Local energies for the spin-1/2 XXZ model on an open chain of six sites

The bonds ⟨ij⟩ are 1–2, 2–3, 3–4, 4–5, 5–6. H = Σ J [SᵢˣSⱼˣ + SᵢʸSⱼʸ + Δ SᵢᶻSⱼᶻ], in the sector whose total Sᶻ is N below its maximum. Enclose the lowest eigenvalue E₀ for
  N = 3; J = 4; Δ = 2

Bounds are rounded outwards (lower ones down, upper ones up). Percentages come from the rounded numbers as printed.

Turn sites 1, 3 and 5 by π about z, which reverses the sign of the transverse terms (Marshall). No off-diagonal element is positive, so by Perron–Frobenius some ground state is nonnegative and has every symmetry. Up to the site permutation (1 6)(2 5)(3 4), and flipping all spins, the amplitudes (with their weights) are ψ₁ on ↓↓↓↑↑↑ (2), ψ₂ on ↓↓↑↓↑↑ (2), ψ₃ on ↓↓↑↑↓↑ (4), ψ₄ on ↓↓↑↑↑↓ (4), ψ₅ on ↓↑↓↑↓↑ (2), ψ₆ on ↓↑↓↑↑↓ (4), ψ₇ on ↓↑↑↓↓↑ (2). The weight w counts the configurations that share an amplitude. H is symmetric for the squared norm Σ wψ², and ⟨H⟩ = Σ wψ(Hψ)/Σ wψ². On the amplitudes, H acts as
  (Hψ)₁ = 6ψ₁ − 2ψ₂
  (Hψ)₂ = −2ψ₁ − 2ψ₂ − 4ψ₃
  (Hψ)₃ = −2ψ₂ − 2ψ₃ − 2ψ₄ − 2ψ₅
  (Hψ)₄ = −2ψ₃ + 2ψ₄ − 2ψ₆
  (Hψ)₅ = −4ψ₃ − 10ψ₅ − 4ψ₆ − 2ψ₇
  (Hψ)₆ = −2ψ₄ − 2ψ₅ − 8ψ₆ − 2ψ₇
  (Hψ)₇ = −2ψ₅ − 4ψ₆ − 2ψ₇
The row sums are 4, −8, −8, −2, −20, −14, −8, so E₀ ≥ −20 (Gershgorin).

For any positive ψ, the lowest level is a weighted average of the entry-by-entry ratios Hψ/ψ, as the overlap of ψ with that nonnegative ground state shows. So the least ratio is a lower bound (Barta), while ⟨H⟩ is an upper bound. ψ = (1, 1, 2, 1, 6, 3, 2) gives Hψ = (4, −12, −20, −8, −84, −42, −28), with ratios 4, −12, −10, −8, −14, −14, −14. The least gives E₀ ≥ −14, and ⟨H⟩ = (8 − 24 − 160 − 32 − 1008 − 504 − 112)/(2 + 2 + 16 + 4 + 72 + 36 + 8) = −458/35 ≤ −13.0857.

ψ = (1, 2, 4, 2, 19, 10, 7) gives Hψ = (2, −22, −54, −24, −260, −136, −92), with ratios of about 2, −11, −13.5, −12, −13.68, −13.6, −13.14. The least gives E₀ ≥ −260/19 ≥ −13.6843, and ⟨H⟩ = (4 − 88 − 864 − 192 − 9880 − 5440 − 1288)/(2 + 8 + 64 + 16 + 722 + 400 + 98) = −8874/655 ≤ −13.5480.

ψ = (1, 4, 11, 5, 54, 28, 19) gives Hψ = (−2, −54, −148, −68, −734, −380, −258), with ratios of about −2, −13.5, −13.45, −13.6, −13.59, −13.57, −13.58. The least gives E₀ ≥ −68/5 = −13.6, and ⟨H⟩ = (−4 − 432 − 6512 − 1360 − 79272 − 42560 − 9804)/(2 + 32 + 484 + 100 + 5832 + 3136 + 722) ≤ −13.5762.

Hence −13.6 ≤ E₀ ≤ −13.5762, a gap of 0.67% of the trial energy's depth below the best unsymmetrized configuration (at −10). Numerically (uncertified) E₀ ≈ −13.5777, so the lower bound has 94% of the slack.